Weighted clusters for the spin-1/2 Heisenberg model in a field on a 1/8-depleted diamond lattice, J = (0.5, 1), h = 0.5

Spins 1/2 sit on an infinite diamond lattice with 1/8 of its sites removed. Its 3D cell has seven sites (A1, A2, B, C1 to C4), and C4(0,−1,0) is C4 shifted by (0,−1,0) cells. Each cell's twelve bonds form two symmetry classes:
class 1, J₁ = 0.5: A1–C1, A1–C2, A1–C3, A1–C4(0,−1,0), A2–C1(1,0,0), A2–C2(1,1,0), A2–C3, A2–C4 (making sheets)
class 2, J₂ = 1: B–C1, B–C2(1,0,1), B–C3(0,0,1), B–C4 (making four-arm stars)
H = Σ J Sᵢ·Sⱼ − h Σ Sᶻᵢ counts each bond once, with h = 0.5 and ħ = 1. Bound the ground-state energy per site, e.

Bounds are rounded outwards (lower ones down, upper ones up), and the levels in the term-by-term sum down. Unless stated otherwise, gaps and percentages come from the printed numbers.

Let c₁, c₂ be the means of ⟨S·S⟩ over each class and m(A), m(B), m(C) those of ⟨Sᶻ⟩ over each letter's sites. Then e = (4/7)c₁ + (4/7)c₂ − (1/7)m(A) − (1/14)m(B) − (2/7)m(C). Let each bond take the field 0.25 |J| from an A site, 0.125 |J| from a B site and 0.25 |J| from a C site. One bond splits by its total Sᶻ, with levels −0.375, 0.125, 0, 0.25 in class 1; −0.25 ± √(0.5² + 0.0625²), 0.0625, 0.4375 in class 2. Term by term, e ≥ −(8/7) × 0.375 − (4/7) × 0.7539 > −0.8594.

Any state bounds e from above. These repeat a unit along the given cell vectors, perhaps with commuting or disjoint gates on top, so that interval arithmetic can evaluate them on the infinite lattice.
optimized unit | repeated by | e ≤
seven unentangled spins | (1,0,0) (0,1,0) (0,0,1) | −0.3266
seven spins with 12 commuting gates exp(−iθSᶻSᶻ), one a bond, in local axes | (1,0,0) (0,1,0) (0,0,1) | −0.4167
one 14-site cluster | (1,0,0) (1,−1,1) (0,1,1) | −0.4017
one 14-site cluster joined by three 4-site gates | (1,0,0) (1,−1,1) (0,1,1) | −0.4211

For Anderson's cluster bound, spread one cell's total couplings, 4 for c₁, 4 for c₂, −1 for m(A), −0.5 for m(B) and −2 for m(C), over the matching terms in a cluster, to make an operator W. Averaged over its symmetry copies, ⟨W⟩ = 7e in the ground state, so e ≥ λ/7 for its lowest eigenvalue λ. The weights can be tuned, and other terms added with weights that cancel over equivalent places, since neither changes that average. These are six of 50 clusters tried with tuned weights, each the best trade-off of bound and simplicity in its size range, except V, picked as a weaker contrast:
I, C1 with its three neighbours and one further site: C1, B, C4, A1, A2(−1,0,0)
II, B with its four neighbours and two further sites: B, C1, C4, C3(0,0,1), C2(1,0,1), A1, A2(−1,0,0)
III, C1 with its three neighbours and five further sites: C1, B, C4, A1, A2(−1,0,0), C2, C3(−1,0,0), C3(0,0,1), C2(1,0,1)
IV, C1 with its three neighbours and eight further sites: C1, B, C4, A1, A2(−1,0,0), C2, C3(−1,0,0), B(−1,0,−1), C3(0,0,1), C2(1,0,1), C4(−1,0,0), C4(0,−1,0)
V, an octagon with four of its twelve neighbours: A1, C1, B, C2(1,0,1), A2(0,−1,1), C3(0,−1,1), B(0,−1,0), C4(0,−1,0), C2, C3, C4(0,−1,1), C1(1,−1,1)
VI, C1 with its three neighbours and ten further sites: C1, B, C4, A1, A2(−1,0,0), C2, C3(−1,0,0), B(−1,0,−1), C3, C2(0,1,0), C3(0,0,1), C2(1,0,1), C4(−1,0,0), C4(0,−1,0)

The table has certified lower bounds on e, with the number of free weights in brackets. The gap is from a row's best bound to the best trial state's energy, relative to that energy's magnitude, 0.4211.
cluster | sites | bonds by class | equal weights | tuned weights | added pair terms | added three-site terms | gap | seconds
I | 5 | 2+2 | −0.5595 | −0.5136 (2) | −0.5136 (4) | −0.5136 (5) | 22% | 0.2
II | 7 | 2+4 | −0.5730 | −0.4789 (4) | −0.4717 (12) | −0.4701 (28) | 12% | 0.6
III | 9 | 4+4 | −0.5365 | −0.4673 (6) | −0.4618 (20) | −0.4593 (40) | 9.1% | 2
IV | 12 | 6+6 | −0.5111 | −0.4576 (10) | −0.4511 (36) | −0.4500 (92) | 6.9% | 45
V | 12 | 8+4 | −0.5311 | −0.5034 (2) | −0.5006 (8) | −0.5003 (19) | 19% | 3
VI | 14 | 8+6 | −0.4972 | −0.4506 (12) | −0.4427 (54) | not run | 5.1% | 36
On VI, tuned weights close 61% of the gap from −0.4972 and added pair terms 10%. The 9 sites of III beat the 12 of V by 0.041.

Number the sites of VI from 1 to 14. Each row's terms share its weight evenly.
for | terms | equal weight | mean in a ground state of that W | tuned weight
c₁ | 1–4, 1–5 | 1 | −0.281 | 2.64
c₁ | 4–6, 5–7 | 1 | −0.282 | 0.48
c₁ | 4–9, 5–10 | 1 | −0.411 | 0.44
c₁ | 4–14, 5–13 | 1 | −0.411 | 0.44
c₂ | 1–2 | 2/3 | −0.303 | 1.87
c₂ | 2–3 | 2/3 | −0.388 | 0.69
c₂ | 2–11, 2–12 | 4/3 | −0.388 | 1.37
c₂ | 6–8, 7–8 | 4/3 | −0.481 | 0.07
m(A) | 4, 5 | −1 | −0.170 | −1
m(B) | 2 | −0.25 | −0.282 | −0.48
m(B) | 8 | −0.25 | −0.145 | −0.02
m(C) | 1 | −0.2 | 0.366 | −1.74
m(C) | 3 | −0.2 | 0.438 | −0.02
m(C) | 6, 7 | −0.4 | 0.274 | −0.1
m(C) | 9, 10 | −0.4 | 0.385 | −0.05
m(C) | 11, 12 | −0.4 | 0.438 | −0.04
m(C) | 13, 14 | −0.4 | 0.385 | −0.05
Equal weights let c₂ be −0.481 on 6–8 but −0.303 on the equivalent 1–2. Tuning gives these two terms the weights 0.035 and 1.9, and both means become −0.365 in a mixture of the tuned W's lowest states. For total Sᶻ = 0, 1, 2, 3, 4, W's lowest levels are −3.1223, −3.1429, −3.1539, −3.1536, −3.1306, and no other sector goes below the least of them. With these rounded weights, interval Cholesky factorization proves W ≥ −3.1539, so e ≥ −0.4506.

That optimum still tells apart operators that the lattice makes equivalent. Added terms equalize the sets (a), (b) and (c) in turn, each the best of up to four tried, using nine of the 42 further free weights.
set | added terms | mean just before its turn | weight
(a) | SˣSˣ + SʸSʸ on 1–6, 1–7 | 0.108 | −0.226
(a) | SˣSˣ + SʸSʸ on 1–9, 1–10 | 0.112 | −0.361
(a) | SˣSˣ + SʸSʸ on 3–9, 3–10 | 0.155 | 0.178
(a) | SˣSˣ + SʸSʸ on 6–14, 7–13 | 0.164 | 0.244
(a) | SˣSˣ + SʸSʸ on 9–14, 10–13 | 0.173 | 0.165
(b) | Sᶻ₁Sᶻ₆, Sᶻ₁Sᶻ₇ | 0.102 | −0.187
(b) | Sᶻ₁Sᶻ₉, Sᶻ₁Sᶻ₁₀ | 0.103 | −0.111
(b) | Sᶻ₃Sᶻ₉, Sᶻ₃Sᶻ₁₀ | 0.127 | 0.106
(b) | Sᶻ₆Sᶻ₁₄, Sᶻ₇Sᶻ₁₃ | 0.138 | 0.115
(b) | Sᶻ₉Sᶻ₁₄, Sᶻ₁₀Sᶻ₁₃ | 0.147 | 0.077
(c) | SˣSˣ + SʸSʸ on 1–13, 1–14 | 0.091 | −0.148
(c) | SˣSˣ + SʸSʸ on 6–9, 7–10 | 0.151 | 0.148
The 17 earlier weights are now 2.682, 0.455, 0.406, 0.457, 1.977, 0.659, 1.337, 0.027, −1, −0.492, −0.008, −1.976, 0.007, 0, 0.005, −0.012, −0.024. With this rounding, W ≥ −3.1265, so e ≥ −0.4467, a gain of 0.0039. With unrounded weights, the three steps bring 57.7%, 25.8% and 16.5% of the gain. The table's −0.4427 comes from a separate certificate, with all 54 free weights tuned to seven decimals.

The best lower bound is the table's entry for VI with added pair terms, whose certificate isn't printed. So −0.4427 ≤ e ≤ −0.4211, which is 0.0945 to 0.1161 below the unentangled state's −0.3266. Diagonalizing 14 sites with periods (1,0,1) (1,−1,0) (0,1,−1) gives an uncertified −0.4442, which the lower bound rules out for the infinite lattice.
uncertified mean | optimum of cluster VI | best trial state | difference × coefficient in e
c₁ | −0.3243 | −0.3005 | 0.0136
c₂ | −0.3605 | −0.3545 | 0.0034
m(A) | −0.1754 | −0.2566 | 0.0116
m(B) | −0.2110 | −0.2640 | 0.0038
m(C) | 0.3202 | 0.3581 | −0.0108
The last column adds up to 0.0216, which is cluster VI's gap.

Retuning cluster IV, without added terms, at other values of h gives these bounds, beside some of its uncertified means:
h | e ≥ | m(A) | m(B) | m(C)
0.1 | −0.4301 | −0.13 | −0.12 | 0.17
0.3 | −0.4417 | −0.14 | −0.15 | 0.23
0.7 | −0.4788 | −0.02 | −0.12 | 0.26
0.9 | −0.5068 | 0.06 | −0.10 | 0.26
1.3 | −0.5855 | 0.25 | −0.10 | 0.34
Used as a trial state at another h, the original ground state has energy e + (−(2/7)m(A) − (1/7)m(B) − (4/7)m(C))(h − 0.5), which can't be below that row's bound. Since e ≤ −0.4211, h = 1.3 gives (2/7)m(A) + (1/7)m(B) + (4/7)m(C) ≤ (−0.5855 + 0.4211)/(−0.8) ≤ 0.206 and h = 0.1 gives (2/7)m(A) + (1/7)m(B) + (4/7)m(C) ≥ (−0.4301 + 0.4211)/0.4 ≥ −0.023.